Choosing operators to bound an observable: 4 electrons in 5 orbitals of [H₃C···H···CH₂CH=CH₂]⁺ with H1 1.09 Å from C2 and 2.38 Å from C6

The reacting complex [H₃C···H···CH₂CH=CH₂]⁺, with H1 1.09 Å from C2 and 2.38 Å from C6, in a straight line. Bond lengths in Å: C6–C7 1.49. We keep 4 electrons in 5 localized RHF/6-31G orbitals, and freeze the other 28. Filled in the mean field: 1 = σ(H1–C2), 2 = σ(C6–H9). Empty: 3 = σ*(H1–C2), 4 = π*(C6–C7), 5 = σ*(C6–H9).

Let a_p and b_p remove an up and a down electron from orbital p, and E_pq = a_p†a_q + b_p†b_q. Then H = Σ h_pq E_pq + ½ Σ (pq|rs) (E_pq E_rs − δ_qr E_ps) is defined by these rounded integrals, with h_pq = h_qp and (pq|rs) = (qp|rs) = (rs|pq). Any others are set to zero. That can drop small repulsion integrals, apart from their mean field, which we add to h. With that and the rounding, this H is only a model of the active space. Energies are in millihartree.
h11 = −1834, h22 = −2043, h33 = −959, h44 = −1453, h55 = −1142, h12 = −5, h13 = −78, h14 = −3, h15 = −5, h23 = 4, h24 = 17, h25 = −50, h34 = 32, h35 = 4, h45 = 100
(11|11) = 662, (11|22) = 187, (11|33) = 624, (11|44) = 217, (11|55) = 178, (22|22) = 701, (22|33) = 185, (22|44) = 467, (22|55) = 641, (33|33) = 636, (33|44) = 214, (33|55) = 176, (44|44) = 548, (44|55) = 438, (55|55) = 646
(13|13) = 156, (14|14) = 10, (24|24) = 39, (25|25) = 159, (34|34) = 4, (45|45) = 24
(11|13) = 20, (11|14) = 51, (11|15) = −4, (11|23) = 4, (11|24) = −16, (11|25) = 18, (11|34) = 9, (11|45) = −6, (22|12) = −4, (22|13) = 29, (22|14) = −26, (22|15) = 6, (22|23) = −11, (22|24) = 15, (22|25) = 14, (22|34) = 14, (22|35) = −2, (22|45) = −4, (33|12) = 2, (33|13) = 8, (33|14) = 46, (33|15) = −3, (33|23) = 4, (33|24) = −16, (33|25) = 18, (33|34) = 7, (33|45) = −6, (44|12) = 2, (44|13) = 38, (44|14) = −31, (44|15) = 2, (44|23) = −5, (44|24) = −10, (44|25) = 109, (44|34) = 16, (44|35) = −2, (44|45) = 4, (55|12) = −4, (55|13) = 26, (55|14) = −24, (55|15) = 6, (55|23) = −9, (55|24) = 15, (55|25) = −33, (55|34) = 13, (55|45) = −2
(12|13) = 2, (12|24) = −4, (12|25) = 3, (12|45) = −2, (13|24) = −5, (13|25) = 6, (13|34) = 16, (13|45) = −2, (14|25) = −8, (15|24) = −2, (15|25) = −3, (15|45) = −2, (24|25) = −13, (24|35) = 2, (24|45) = 26, (25|34) = 6, (25|35) = −4, (25|45) = 4

E₀ is the lowest energy of this finite-basis H for 4 electrons with total spin 0. ⟨H⟩ is linear in the moments γ_pq = ⟨E_pq⟩ and Γ(pq|rs) = ⟨E_pq E_rs⟩ − δ_qr γ_ps, the spin-free one- and two-electron reduced density matrices (RDMs). As H is real, we can take the state to be real, with γ_pq = γ_qp and Γ(pq|rs) = Γ(rs|pq) = Γ(qp|sr). Minimizing ⟨H⟩ over all values of the moments that meet a chosen set of necessary conditions is a semidefinite program, and gives a lower bound (the variational 2-RDM method, or bootstrap).

Our operators are the excitations E_pq, the triplet excitations M_pq = √6 b_p†a_q, the singlet pairs S_pq = b_q a_p + b_p a_q, the triplet pairs T_pq = √6 a_q a_p, the hole pairs S† and T†, and c_p = √2 a_p and c†. The square roots only clear fractions. Averaging a state over all directions of its spin leaves γ and Γ unchanged, so we always do so, for trial states too. Then γ and Γ determine the averages of our operators' products. Normal ordering gives
⟨E_pq†E_rs⟩ = δ_pr γ_qs + Γ(qp|rs)
⟨M_pq†M_rs⟩ = 3δ_pr γ_qs − Γ(qp|rs) − 2Γ(qs|rp)
⟨S_pq†S_rs⟩ = Γ(pr|qs) + Γ(ps|qr)
For holes, add 2δ_pq w_rs + 2δ_rs w_pq − δ_ps w_rq − δ_rq w_ps to each Γ(pq|rs), where w = δ − γ.

The N-representability conditions that we impose are:
- Sum rules, two for the number of electrons and one for the total spin: Σ γ_pp = 4, Σ_r Γ(pq|rr) = 3γ_pq and Σ_r Γ(pr|rq) = 0.
- Box bounds: 0 ≤ γ_pp ≤ 2, 0 ≤ Γ(pp|qq) ≤ 4, and any other γ is within ±1 and Γ within ±2.
- ⟨A†A⟩ ≥ 0 for each single operator A above.
- The square O†O has ⟨O†O⟩ ≥ 0 for every real combination O of the operators in a chosen basis, so that their moment matrix ⟨A†B⟩ is positive semidefinite. It has a block for each type of operator, and the constant 1 counts as type E. Complete blocks give the P (S, T), Q (S†, T†) and G (E, M) conditions.

This H is small enough to diagonalize, so we do that first. To make a trial state, we take the main kets of the exact lowest state, and optimize and round their amplitudes. This trial state, which we don't normalize, gives an upper bound. In its kets, pq creates the singlet pair a_p†b_q† + a_q†b_p†, and pp creates a_p†b_p†.
ψ = 1000|11 22⟩ − 93|11 55⟩ − 90|22 33⟩ − 35|11 44⟩ + 19|11 45⟩ + 8|33 55⟩ − 6|11 24⟩ − 6|22 44⟩ + 5|22 34⟩ + 4|14 25⟩ − 3|11 25⟩ + 3|13 24⟩ − 3|13 25⟩ + 3|33 44⟩ − 2|33 45⟩
Its energy is U ≈ −5674.144, and its correlation energy, counted from its first ket, is 31. The orbitals hold 1.98, 1.98, 0.02, 0.00 and 0.02 electrons. By the gap we mean U minus the lower bound, and by a gain or loss a rise or fall of the lower bound. We also solve with complete blocks beforehand, and use that bound and E₀ to judge our progress and decide when to stop.

We want to bound X = γ33 in the lowest state with this number and spin. It is the number of electrons in orbital 3, and is 0.0162 in ψ. That lowest state has ⟨H⟩ ≤ U, so we add that to the conditions, and find the least and the greatest X that they allow. We start from 25 operators, and add 3 by a greedy search for the energy's bound. That gives this basis:
Complete blocks: S, T
Block M: M21, M22, M24

We first find the interval that complete blocks allow, so that we can stop if ours gets nearly as narrow. At each step we look for single operators or groups of up to three that would rule out the solution at either end, and shortlist them by cheap estimates that use ψ. We try each candidate by solving for both ends again, and keep the one that narrows the interval most per operator. Those that we show or work through are picked afterwards: the winner, the best for each end and for the energy, and a sample that favours the better ones. We give each with the lowest eigenvalue that its block would have at each end's solution, and with what it would gain for the energy's own lower bound. The ends are rounded outwards, and their rises and falls follow from the rounded ends. Choices are made before rounding, and ties or very near ties are broken arbitrarily. Gains, losses and computed bounds follow from the rounded gaps, so a very small gain or loss shows as zero. Moments, matrix entries, weights and other diagnostics are each rounded from unrounded values, so they can disagree in the last digits, or show as zero when small. Numbers are computed in floating point unless they are called proved. Proved bounds are also rounded outwards, and the proof rounds U up. By the minimizer we mean the optimal moments, taken near their analytic centre if they aren't unique.

Step 1. Now 0.000 ≤ X ≤ 0.159, and the gap is 24.83. We try 23 candidates, and show 7.
The solution with the greatest X has Γ(22|22) = 1.64 (1.98 in ψ), Γ(22|24) = −0.16 (−0.01 in ψ; coefficient 30 in ⟨H⟩, counting every term with this moment), γ22 = 1.818, γ24 = −0.02, γ44 = 0.14, Γ(22|44) = 0.03 and Γ(24|42) = 0.00. For O = S22† + 0.9 S24†,
⟨O†O⟩ = [4 − 4γ22 + 2Γ(22|22)] + 0.81[2 − γ22 − γ44 + Γ(22|44) + Γ(24|42)] + 1.8[2Γ(22|24) − 2γ24] = 0.01 + 0.06 − 0.50 = −0.43, against 0.055 in ψ.
add | eigenvalue at the least X | at the greatest | rise of the least X | fall of the greatest | gain for the energy
M12 | −5.8 | −3.9 | 0.000 | 0.023 | 3.41
M25, M42, M52 | −0.29 | −0.44 | 0.001 | 0.018 | 4.04
M32 | −0.000050 | −0.0060 | 0.000 | 0.000 | 0.10
M42 | −0.12 | −0.30 | 0.000 | 0.013 | 1.78
M52 | −0.043 | −0.089 | 0.000 | 0.009 | 1.53
S11†, S22† | −3.9 | −2.5 | 0.000 | 0.005 | 1.39
S22†, S24† | −0.010 | −0.25 | 0.000 | 0.015 | 1.42
We keep M12, which moves an electron from σ(C6–H9) to σ(H1–C2) and flips its spin.

Step 2. Now 0.0003 ≤ X ≤ 0.1352, and the gap is 21.42. We try 27 candidates, and show 11.
The solution with the least X has Γ(55|55) = 0.029 (0.017 in ψ) and Γ(15|52) = 0.008 (0.000 in ψ; coefficient −6 in ⟨H⟩). For A = M12 and B = M55,
⟨A†A⟩ = 3γ22 − 2Γ(11|22) − Γ(12|21) = 0
⟨A†B⟩ = −Γ(12|55) − 2Γ(15|52) = −0.008, ⟨B†B⟩ = 3γ55 − 3Γ(55|55) = 0
So O = A + B has ⟨O†O⟩ = −0.016, against 0.052 in ψ.
add | at the least | at the greatest | rise | fall | energy
E11, E15, E22 | −0.079 | −0.076 | 0.0003 | 0.0066 | 0.95
M14 | −0.052 | −0.31 | 0.0002 | 0.0090 | 1.43
M23 | −0.016 | −0.40 | 0.0001 | 0.0042 | 0.71
M33 | −0.00011 | −0.066 | 0.0000 | 0.0019 | 0.15
M42 | −0.039 | −0.016 | 0.0003 | 0.0010 | 0.46
M45 | −0.0035 | −0.0010 | 0.0000 | 0.0001 | 0.03
M52 | −0.0066 | −0.019 | 0.0001 | 0.0009 | 0.22
M54 | −0.013 | −0.0030 | 0.0001 | 0.0001 | 0.13
M55 | −0.013 | −0.00012 | 0.0001 | 0.0000 | 0.04
S11†, S33† | −0.00074 | −0.19 | 0.0000 | 0.0339 | 5.22
S22†, S55† | −0.015 | −0.078 | 0.0001 | 0.0149 | 1.59
We keep S11† and S33†.

Step 3. Now 0.0003 ≤ X ≤ 0.1013, and the gap is 16.20. We try 27 candidates, and show 6.
The solution with the greatest X has Γ(13|22) = −0.46 (0.00 in ψ; coefficient 58 in ⟨H⟩), γ22 = 1.90, γ33 = 0.10, Γ(11|33) = 0.00, Γ(12|23) = −0.01, Γ(13|31) = 0.00 and Γ(22|22) = 1.81. For O = M13 − M22,
⟨O†O⟩ = [3γ33 − 2Γ(11|33) − Γ(13|31)] + [3γ22 − 3Γ(22|22)] + 2[2Γ(12|23) + Γ(13|22)] = 0.30 + 0.27 − 0.96 = −0.39, against 0.049 in ψ.
add | at the least | at the greatest | rise | fall | energy
M13 | −0.026 | −0.33 | 0.0001 | 0.0066 | 1.81
M33 | −0.00012 | −0.11 | 0.0000 | 0.0048 | 0.39
M42 | −0.039 | −0.015 | 0.0004 | 0.0010 | 0.73
M54 | −0.013 | −0.0044 | 0.0001 | 0.0003 | 0.41
S14† | −0.042 | −0.021 | 0.0003 | 0.0029 | 0.50
S15† | −0.11 | −0.023 | 0.0004 | 0.0009 | 0.64
We keep M13, which moves an electron from σ*(H1–C2) to σ(H1–C2) and flips its spin.

Step 4. Now 0.0004 ≤ X ≤ 0.0947, and the gap is 14.39. We try 29 candidates, and show 10.
The solution with the greatest X has Γ(22|22) = 1.824 (1.98 in ψ), γ22 = 1.912, γ55 = 0.05, Γ(25|25) = −0.29 and Γ(55|55) = 0.05. For O = S22† + 0.1 S55†,
⟨O†O⟩ = [4 − 4γ22 + 2Γ(22|22)] + 0.01[4 − 4γ55 + 2Γ(55|55)] + 0.4Γ(25|25) = 0.000 + 0.039 − 0.116 = −0.077, against 0.0080 in ψ.
add | at the least | at the greatest | rise | fall | energy
E11, E15, E22 | −0.079 | −0.054 | 0.0004 | 0.0029 | 1.00
E21, E25, E41 | −0.035 | 0.014 | 0.0001 | 0.0000 | 0.11
E21, E25, E52 | −0.039 | −0.0049 | 0.0003 | 0.0002 | 0.38
M11 | −0.017 | −0.056 | 0.0000 | 0.0013 | 0.11
M14 | −0.050 | −0.15 | 0.0002 | 0.0043 | 0.68
M25 | −0.13 | −0.10 | 0.0003 | 0.0023 | 1.06
M44 | −0.012 | −0.0057 | 0.0000 | 0.0003 | 0.14
S14† | −0.041 | −0.016 | 0.0003 | 0.0021 | 0.44
S15† | −0.11 | −0.045 | 0.0004 | 0.0020 | 1.04
S22†, S55† | −0.015 | −0.085 | 0.0000 | 0.0139 | 1.12
We keep S22† and S55†.

Step 5. Now 0.0004 ≤ X ≤ 0.0808, and the gap is 13.27. We try 28 candidates, and show 8.
The solution with the greatest X has Γ(11|14) = −0.13 (0.00 in ψ; coefficient 102 in ⟨H⟩) and Γ(11|44) = 0.09 (0.01 in ψ). For A = M14, B = M11 and C = M32,
⟨A†A⟩ = 3γ44 − 2Γ(11|44) − Γ(14|41) = 0.01
⟨A†B⟩ = 3γ14 − 3Γ(11|14) = 0.18, ⟨B†B⟩ = 3γ11 − 3Γ(11|11) = 0.12
⟨A†C⟩ = −2Γ(13|24) − Γ(14|23) = −0.44, ⟨B†C⟩ = −Γ(11|23) − 2Γ(12|31) = 0.10, ⟨C†C⟩ = 3γ22 − 2Γ(22|33) − Γ(23|32) = 5.50
So O = A − 0.7B + 0.1C has ⟨O†O⟩ = −0.23, against 0.056 in ψ.
add | at the least | at the greatest | rise | fall | energy
M11, M14, M23 | −0.10 | −0.29 | 0.0007 | 0.0108 | 0.98
M11, M14, M32 | −0.10 | −0.30 | 0.0007 | 0.0108 | 1.08
M43 | −0.00034 | −0.11 | 0.0000 | 0.0012 | 0.06
S13† | −0.00077 | −0.076 | 0.0001 | 0.0003 | 0.00
S14† | −0.058 | −0.071 | 0.0010 | 0.0100 | 1.51
S24† | −0.021 | −0.075 | 0.0002 | 0.0033 | 0.15
S44† | −0.039 | −0.046 | 0.0005 | 0.0089 | 1.78
S45† | −0.017 | −0.026 | 0.0002 | 0.0043 | 1.13
We keep S14†, which puts a singlet pair into σ(H1–C2) and π*(C6–C7).

Step 6. Now 0.0014 ≤ X ≤ 0.0708, and the gap is 11.76. We try 26 candidates, and show 9.
The solution with the least X has Γ(22|24) = −0.020 (−0.012 in ψ; coefficient 30 in ⟨H⟩) and Γ(55|55) = 0.021 (0.017 in ψ). For A = M55, B = M22 and C = M24,
⟨A†A⟩ = 3γ55 − 3Γ(55|55) = 0
⟨A†B⟩ = −Γ(22|55) − 2Γ(25|52) = 0.0019, ⟨B†B⟩ = 3γ22 − 3Γ(22|22) = 0.013
⟨A†C⟩ = −Γ(24|55) − 2Γ(25|54) = −0.0031, ⟨B†C⟩ = 3γ24 − 3Γ(22|24) = 0.0229, ⟨C†C⟩ = 3γ44 − 2Γ(22|44) − Γ(24|42) = 0.042
So O = A − 0.8B + 0.5C has ⟨O†O⟩ = −0.0056, against 0.0055 in ψ.
add | at the least | at the greatest | rise | fall | energy
E12, E21, E25 | −0.050 | −0.00025 | 0.0001 | 0.0000 | 0.14
E13, E25, E31 | −0.0010 | −0.088 | 0.0000 | 0.0049 | 1.09
M11, M23, M51 | −0.011 | −0.19 | 0.0001 | 0.0026 | 0.16
M25 | −0.18 | −0.064 | 0.0004 | 0.0008 | 0.49
M42 | −0.022 | −0.019 | 0.0002 | 0.0010 | 0.39
M55 | −0.0038 | −0.0011 | 0.0000 | 0.0000 | 0.01
S24† | −0.013 | −0.040 | 0.0001 | 0.0024 | 0.40
S34† | −0.0012 | −0.011 | 0.0000 | 0.0011 | 0.31
S44† | −0.029 | −0.039 | 0.0008 | 0.0065 | 1.69
We keep S44†, which puts a singlet pair into π*(C6–C7).

Step 7. Now 0.0022 ≤ X ≤ 0.0643, and the gap is 10.07. We try 26 candidates, and show 10.
The solution with the greatest X has Γ(22|22) = 1.94 (1.98 in ψ) and Γ(24|25) = 0.10 (0.04 in ψ; coefficient −26 in ⟨H⟩). For A = S22†, B = S45† and C = S55†,
⟨A†A⟩ = 4 − 4γ22 + 2Γ(22|22) = 0.063
⟨A†B⟩ = 2Γ(24|25) = 0.207, ⟨B†B⟩ = 2 − γ44 − γ55 + Γ(44|55) + Γ(45|54) = 1.96
⟨A†C⟩ = 2Γ(25|25) = −0.460, ⟨B†C⟩ = −2γ45 + 2Γ(45|55) = 0.01, ⟨C†C⟩ = 4 − 4γ55 + 2Γ(55|55) = 3.95
So O = A − 0.1B + 0.1C has ⟨O†O⟩ = −0.012, against 0.013 in ψ.
add | at the least | at the greatest | rise | fall | energy
E12, E25, E42 | −0.050 | 0.0091 | 0.0001 | 0.0000 | 0.05
E12, E25, E52 | −0.064 | −0.010 | 0.0001 | 0.0002 | 0.11
M11, M15, M23 | −0.13 | −0.17 | 0.0005 | 0.0029 | 0.44
M15 | −0.10 | −0.041 | 0.0004 | 0.0006 | 0.37
S13† | −0.0053 | −0.034 | 0.0000 | 0.0003 | 0.01
S15† | −0.14 | −0.041 | 0.0005 | 0.0015 | 0.68
S23† | −0.00050 | −0.068 | 0.0000 | 0.0030 | 0.08
S24† | −0.0050 | −0.017 | 0.0000 | 0.0010 | 0.06
S34† | −0.0019 | −0.011 | 0.0001 | 0.0010 | 0.37
S45† | −0.013 | −0.022 | 0.0006 | 0.0042 | 1.19
We keep S45†, which puts a singlet pair into π*(C6–C7) and σ*(C6–H9).

Step 8. Now 0.0028 ≤ X ≤ 0.0601, and the gap is 8.88. We try 27 candidates, and show 9.
The solution with the greatest X has Γ(22|23) = 0.079 (0.00 in ψ; coefficient −22 in ⟨H⟩), γ22 = 1.960, γ23 = 0.039, γ33 = 0.060, Γ(22|22) = 1.951, Γ(22|33) = 0.067 and Γ(23|32) = −0.022. For O = S23† − 0.8 S22†,
⟨O†O⟩ = [2 − γ22 − γ33 + Γ(22|33) + Γ(23|32)] + 0.64[4 − 4γ22 + 2Γ(22|22)] − 1.6[2Γ(22|23) − 2γ23] = 0.025 + 0.040 − 0.128 = −0.063, against 0.048 in ψ.
add | at the least | at the greatest | rise | fall | energy
E11, E15, E22 | −0.036 | −0.017 | 0.0002 | 0.0003 | 0.31
E13, E25, E31 | −0.0021 | −0.085 | 0.0001 | 0.0055 | 1.57
E25, E31 | 0.013 | −0.043 | 0.0000 | 0.0025 | 0.81
M11, M15, M23 | −0.14 | −0.17 | 0.0004 | 0.0035 | 0.59
M23 | −0.0023 | −0.10 | 0.0000 | 0.0020 | 0.04
M31 | −0.0035 | −0.070 | 0.0000 | 0.0018 | 0.26
S15† | −0.13 | −0.058 | 0.0005 | 0.0017 | 0.71
S23† | −0.0013 | −0.069 | 0.0000 | 0.0032 | 0.11
S35† | −0.00045 | −0.0014 | 0.0000 | 0.0002 | 0.28
We keep S23†, which puts a singlet pair into σ(C6–H9) and σ*(H1–C2).

Step 9. Now 0.0028 ≤ X ≤ 0.0569, and the gap is 8.77. We try 27 candidates, and show 10.
The solution with the greatest X has γ11 = 1.938 (1.98 in ψ), γ15 = 0.025 (0.000 in ψ; coefficient −10 in ⟨H⟩), Γ(12|25) = −0.053 (0.00 in ψ; coefficient 6 in ⟨H⟩), γ55 = 0.026, Γ(11|22) = 3.865, Γ(12|21) = −1.930, Γ(15|22) = 0.020, Γ(22|55) = 0.001 and Γ(25|52) = 0.00. For O = M21 − 0.7 M25,
⟨O†O⟩ = [3γ11 − 2Γ(11|22) − Γ(12|21)] + 0.49[3γ55 − 2Γ(22|55) − Γ(25|52)] − 1.4[3γ15 − Γ(12|25) − 2Γ(15|22)] = 0.014 + 0.037 − 0.123 = −0.072, against 0.089 in ψ.
add | at the least | at the greatest | rise | fall | energy
E13, E24, E31 | −0.0023 | −0.078 | 0.0001 | 0.0031 | 0.98
E13, E25, E31 | −0.0021 | −0.087 | 0.0001 | 0.0064 | 1.83
M11 | −0.00068 | −0.0092 | 0.0000 | 0.0002 | 0.02
M25 | −0.18 | −0.068 | 0.0003 | 0.0009 | 0.53
M43 | −0.000002 | −0.019 | 0.0000 | 0.0005 | 0.00
M52 | −0.00054 | −0.0021 | 0.0000 | 0.0001 | 0.02
S12† | −0.0046 | −0.0046 | 0.0000 | 0.0002 | 0.05
S15† | −0.13 | −0.058 | 0.0005 | 0.0017 | 0.77
S34† | −0.0016 | −0.012 | 0.0001 | 0.0011 | 0.33
S35† | −0.00045 | −0.0018 | 0.0000 | 0.0003 | 0.30
We keep S15†, which puts a singlet pair into σ(H1–C2) and σ*(C6–H9).

Step 10. Now 0.0033 ≤ X ≤ 0.0552, and the gap is 8.00. We try 27 candidates, and show 10.
The solution with the greatest X has Γ(13|25) = −0.38 (−0.01 in ψ; coefficient 12 in ⟨H⟩), γ11 = 1.94, γ33 = 0.06, γ55 = 0.03, Γ(13|13) = −0.30, Γ(13|31) = 0, Γ(13|52) = −0.01 and Γ(25|52) = 0.00. For O = E25 + 0.6 E13 + 0.3 E31,
⟨O†O⟩ = [γ55 + Γ(25|52)] + 0.36[γ33 + Γ(13|31)] + 0.09[γ11 + Γ(13|31)] + 1.2Γ(13|52) + 0.6Γ(13|25) + 0.36Γ(13|13) = 0.030 + 0.022 + 0.175 − 0.012 − 0.228 − 0.108 = −0.121, against 0.13 in ψ.
add | at the least | at the greatest | rise | fall | energy
E12, E15 | −0.034 | 0.020 | 0.0001 | 0.0000 | 0.02
E13, E25, E31 | −0.0028 | −0.089 | 0.0001 | 0.0071 | 1.88
M11, M25, M52 | −0.14 | −0.026 | 0.0003 | 0.0024 | 0.37
M14 | −0.0055 | −0.030 | 0.0000 | 0.0006 | 0.06
M34 | −0.000055 | −0.023 | 0.0000 | 0.0004 | 0.01
M35 | −0.000049 | −0.0043 | 0.0000 | 0.0001 | 0.00
M43 | −0.000005 | −0.019 | 0.0000 | 0.0005 | 0.00
M51 | −0.00061 | −0.0020 | 0.0000 | 0.0001 | 0.01
S12† | −0.070 | −0.013 | 0.0002 | 0.0002 | 0.07
S25† | −0.076 | −0.0066 | 0.0001 | 0.0000 | 0.03
We keep E13, E25 and E31.

Step 11. Now 0.0034 ≤ X ≤ 0.0481, and the gap is 6.12. We try 25 candidates, and show 8.
The solution with the greatest X has Γ(11|25) = −0.10 (−0.01 in ψ; coefficient 36 in ⟨H⟩). For A = S12† and B = S15†,
⟨A†A⟩ = 2 − γ11 − γ22 + Γ(11|22) + Γ(12|21) = 0.029
⟨A†B⟩ = −γ25 + Γ(11|25) + Γ(12|51) = −0.048, ⟨B†B⟩ = 2 − γ11 − γ55 + Γ(11|55) + Γ(15|51) = 0.042
So O = A + 0.9B has ⟨O†O⟩ = −0.023, against 0.013 in ψ.
add | at the least | at the greatest | rise | fall | energy
E15 | −0.00054 | −0.00078 | 0.0001 | 0.0000 | 0.01
E24 | −0.0016 | −0.056 | 0.0001 | 0.0031 | 0.56
E42 | −0.0044 | −0.036 | 0.0004 | 0.0033 | 1.30
E42, E52 | −0.022 | −0.068 | 0.0025 | 0.0119 | 3.58
E52 | −0.018 | −0.038 | 0.0009 | 0.0083 | 2.24
M11, M25, M52 | −0.14 | −0.094 | 0.0004 | 0.0017 | 0.47
M31 | −0.0016 | −0.0084 | 0.0001 | 0.0002 | 0.02
S12† | −0.069 | −0.021 | 0.0002 | 0.0002 | 0.08
We keep E52, which moves an electron from σ(C6–H9) to σ*(C6–H9).

Step 12. Now 0.0043 ≤ X ≤ 0.0398, and the gap is 3.88. We try 20 candidates, and show 8.
The solution with the least X has γ33 = 0.004 (0.016 in ψ) and γ35 = −0.0022 (0.0000 in ψ; coefficient 8 in ⟨H⟩). For A = E15 and B = E13,
⟨A†A⟩ = γ55 + Γ(15|51) = 0.0002
⟨A†B⟩ = γ35 + Γ(13|51) = −0.0036, ⟨B†B⟩ = γ33 + Γ(13|31) = 0.0045
So O = A + 0.6B has ⟨O†O⟩ = −0.0025, against 0.0060 in ψ.
add | at the least | at the greatest | rise | fall | energy
E11, E22 | −0.048 | −0.037 | 0.0003 | 0.0007 | 0.22
E15 | −0.0030 | −0.00025 | 0.0002 | 0.0000 | 0.01
E41 | −0.0090 | −0.012 | 0.0009 | 0.0030 | 0.79
E42 | −0.013 | −0.027 | 0.0016 | 0.0036 | 1.34
M11, M25 | −0.11 | −0.089 | 0.0002 | 0.0003 | 0.14
S12† | −0.067 | −0.037 | 0.0003 | 0.0001 | 0.11
S34† | −0.0015 | −0.0068 | 0.0001 | 0.0006 | 0.07
S35† | −0.0022 | −0.0025 | 0.0001 | 0.0003 | 0.16
We keep E42, which moves an electron from σ(C6–H9) to π*(C6–C7).

Step 13. Now 0.0059 ≤ X ≤ 0.0362, and the gap is 2.541. We try 25 candidates, and show 8.
The solution with the greatest X has Γ(11|25) = −0.13 (−0.01 in ψ; coefficient 36 in ⟨H⟩) and γ11 = 1.958 (1.984 in ψ). For A = M11, B = M25 and C = M31,
⟨A†A⟩ = 3γ11 − 3Γ(11|11) = 0.02
⟨A†B⟩ = −Γ(11|25) − 2Γ(12|51) = 0.108, ⟨B†B⟩ = 3γ55 − 2Γ(22|55) − Γ(25|52) = 0.06
⟨A†C⟩ = −3Γ(11|13) = 0.05, ⟨B†C⟩ = −Γ(13|25) − 2Γ(15|23) = −0.12, ⟨C†C⟩ = 3γ11 − 2Γ(11|33) − Γ(13|31) = 5.87
So O = A − 0.9B − 0.03C has ⟨O†O⟩ = −0.13, against 0.049 in ψ.
add | at the least | at the greatest | rise | fall | energy
1 | −0.0036 | −0.0038 | 0.0004 | 0.0012 | 0.283
E11, E22, E41 | −0.055 | −0.048 | 0.0032 | 0.0067 | 1.394
E14, E41 | −0.034 | −0.035 | 0.0023 | 0.0054 | 1.128
E41 | −0.015 | −0.017 | 0.0021 | 0.0049 | 1.035
M11, M25, M31 | −0.10 | −0.12 | 0.0005 | 0.0010 | 0.242
M14 | −0.0061 | −0.022 | 0.0001 | 0.0006 | 0.088
M15 | −0.082 | −0.055 | 0.0002 | 0.0004 | 0.085
S25† | −0.070 | −0.072 | 0.0002 | 0.0006 | 0.139
We keep E41, which moves an electron from σ(H1–C2) to π*(C6–C7).

Step 14. Now 0.0080 ≤ X ≤ 0.0313, and the gap is 1.506. We try 24 candidates, and show 8.
The solution with the greatest X has γ25 = −0.054 (−0.01 in ψ; coefficient −100 in ⟨H⟩), γ22 = 1.97, γ55 = 0.0197, Γ(25|25) = −0.191 and Γ(25|52) = 0.0002. For O = E25 + 0.1 E52 + 0.06,
⟨O†O⟩ = [γ55 + Γ(25|52)] + 0.01[γ22 + Γ(25|52)] + 0.0036 + 0.2Γ(25|25) + 0.132γ25 = 0.0199 + 0.0197 + 0.0036 − 0.0382 − 0.0071 = −0.0021, against 0.0039 in ψ.
add | at the least | at the greatest | rise | fall | energy
1 | −0.0054 | −0.0041 | 0.0009 | 0.0014 | 0.289
E11 | −0.0088 | −0.0062 | 0.0007 | 0.0011 | 0.244
E11, E22, E33 | −0.056 | −0.050 | 0.0011 | 0.0018 | 0.359
E24 | −0.0044 | −0.019 | 0.0001 | 0.0009 | 0.074
M11 | −0.011 | −0.017 | 0.0002 | 0.0002 | 0.049
M11, M25 | −0.12 | −0.10 | 0.0007 | 0.0007 | 0.182
M15 | −0.10 | −0.055 | 0.0003 | 0.0003 | 0.081
M33 | −0.0064 | −0.0078 | 0.0000 | 0.0000 | 0.005
We keep the constant.

We have added 18 operators. We stop here to keep the program small. A greedy search for the energy's bound, in which we allow larger groups, would have added E13, E25, E31, E41, E42, E52, M12, M13, M25, M42, M52, S11†, S14†, S22†, S33†, S44†, S45† and S55† instead.
basis | least X | greatest X | energy's gap
chosen for X | 0.0089 | 0.0299 | 1.217
chosen for the energy | 0.0083 | 0.0330 | 1.633
complete | 0.0125 | 0.0210 | 0.237

For a proof, we bound H + fX from below with our basis, where 1/|f| is about the multiplier of the energy condition at each end. The certificates, rounded to rational numbers and verified in exact arithmetic, prove that in every state with this number and spin:
⟨H⟩ + 330X ≥ −5671.201, so ⟨H⟩ ≤ −5674.143 gives X ≥ 0.0089.
⟨H⟩ − 180X ≥ −5679.513, so ⟨H⟩ ≤ −5674.143 gives X ≤ 0.0299.
So we have proved 0.0089 ≤ X ≤ 0.0299 in the lowest state of this H with this number and spin. The exact state from our earlier diagonalization has X ≈ 0.0164.